Pair binding on a seven-site cluster with seven bonds in the repulsive Hubbard model, over a range of U

The seven sites have one orbital each, and the seven bonds are 1–2, 4–5, 1–3, 1–4, 1–5, 1–6 and 1–7. The Hamiltonian is H = −t Σ hᵢⱼ + U Σ nᵢ↑nᵢ↓, where hᵢⱼ = Σσ (c†ᵢσ cⱼσ + h.c.) hops along a bond. Here t = 1, so energies are in units of t.

E(N) is the lowest energy of this finite model with N electrons, and Δ = E(6) + E(4) − 2E(5) is negative when a pair binds. What is its sign throughout 1.5 ≤ U ≤ 6?

Lower bounds are rounded down, intervals where Δ's sign is proved are rounded inwards, and those that contain a change of sign outwards. Percentages come from the printed intervals.

The one-electron levels are −2.681, −0.642, 0 (three times), 1 and 2.323, so five free electrons leave an open shell, with one in the three orbitals at 0. Values on a grid prove nothing in between, but each E is a minimum of functions linear in U, and so is concave. It therefore lies above the chord through any two lower bounds, between their points, and below the straight line ⟨H(U)⟩ of any one trial state, whose slope is that state's number of doubly occupied sites. The lower bounds below come from verified Cholesky factorizations (the numbers of multiplets are 441 for N = 4, 735 for N = 5 and 1225 for N = 6; 3.5 s in all), and the lines from the lowest state at each point, rounded upwards.

U | E(4) ≥ | line above E(4) | E(5) ≥ | line above E(5) | E(6) ≥ | line above E(6)
1.5 | −5.7485 | −6.4708 + 0.4817U | −5.6264 | −6.4054 + 0.5195U | −5.5213 | −6.3539 + 0.5552U
1.75 | −5.6321 | −6.419 + 0.4497U | −5.5015 | −6.3425 + 0.4807U | −5.3881 | −6.2823 + 0.5111U
2 | −5.5234 | −6.3638 + 0.4203U | −5.3857 | −6.2775 + 0.446U | −5.2653 | −6.2088 + 0.4718U
2.5 | −5.3267 | −6.2468 + 0.3681U | −5.1782 | −6.1437 + 0.3863U | −5.0467 | −6.0592 + 0.4051U
3 | −5.1541 | −6.125 + 0.3237U | −4.9977 | −6.0085 + 0.337U | −4.8583 | −5.91 + 0.3507U
3.5 | −5.0019 | −6.0022 + 0.2859U | −4.8399 | −5.8747 + 0.2957U | −4.6945 | −5.7643 + 0.3057U
4 | −4.8673 | −5.8811 + 0.2535U | −4.7010 | −5.7443 + 0.2609U | −4.5513 | −5.6241 + 0.2683U
4.5 | −4.7477 | −5.7633 + 0.2258U | −4.5786 | −5.3169 + 0.1641U | −4.4253 | −5.4904 + 0.2367U
4.7 | −4.7043 | −5.4109 + 0.1504U | −4.5466 | −5.2817 + 0.1565U | −4.3791 | −5.4389 + 0.2256U
5 | −4.6607 | −5.3628 + 0.1405U | −4.5012 | −5.2301 + 0.1458U | −4.3138 | −5.3638 + 0.2101U
6 | −4.5363 | −5.129 + 0.0988U | −4.3709 | −5.0692 + 0.1164U | −4.1260 | −5.1329 + 0.1679U

The lines above E(5) from U = 5 and 6 meet at U ≈ 5.4728, at a height of −4.4322. The rival chord, under the mean of E(4) and E(6), is at −4.4134 there and clears both ends too, so Δ > 0 on that whole interval. Between U = 4.5 and 4.7, the chord under E(5) minus the line −5.62685 + 0.23125U above the mean of E(4) and E(6) goes from 0.007625 to −0.006625, which gives Δ < 0 from 4.5 up to 4.607. Between U = 4.7 and 4.5, the chord under the mean of E(4) and E(6) minus the line −5.2817 + 0.1565U above E(5) goes from 0.00445 to −0.00905, which gives Δ > 0 from 4.7 down to 4.635. The points were chosen one at a time, each near the middle of a long stretch that was still open. Using every interval's chords and the lines from its two ends, they decide this much:

point added | proved | share of the range left open
1.5 and 6 | Δ < 0 on (1.5, 1.53); Δ > 0 on (5.78, 6) | 94%
4 | Δ < 0 on (1.5, 1.55) and (3.93, 4.08); Δ > 0 on (5.46, 6) | 84%
3 | Δ < 0 on (1.5, 1.58), (2.9, 3.2) and (3.78, 4.08); Δ > 0 on (5.46, 6) | 73%
5 | Δ < 0 on (1.5, 1.58), (2.9, 3.2) and (3.78, 4.13); Δ > 0 on (4.82, 6) | 58%
2 | Δ < 0 on (1.5, 1.72), (1.76, 2.14), (2.84, 3.2) and (3.78, 4.13); Δ > 0 on (4.82, 6) | 45%
2.5 | Δ < 0 on (1.5, 1.72), (1.76, 3.2) and (3.78, 4.13); Δ > 0 on (4.82, 6) | 29%
4.5 | Δ < 0 on (1.5, 1.72), (1.76, 3.2) and (3.78, 4.59); Δ > 0 on (4.74, 6) | 17%
3.5 | Δ < 0 on (1.5, 1.72) and (1.76, 4.59); Δ > 0 on (4.74, 6) | 4.2%
4.7 | Δ < 0 on (1.5, 1.723) and (1.76, 4.607); Δ > 0 on (4.635, 6) | 1.4%
1.75 | Δ < 0 on (1.5, 4.607); Δ > 0 on (4.635, 6) | 0.62%

Δ changes sign somewhere in 4.607 ≤ U ≤ 4.635. Repulsion alone thus binds a pair here: at U = 2, two copies of the cluster gain at least 0.0170 (in units of t) by holding 4 and 6 electrons instead of 5 each.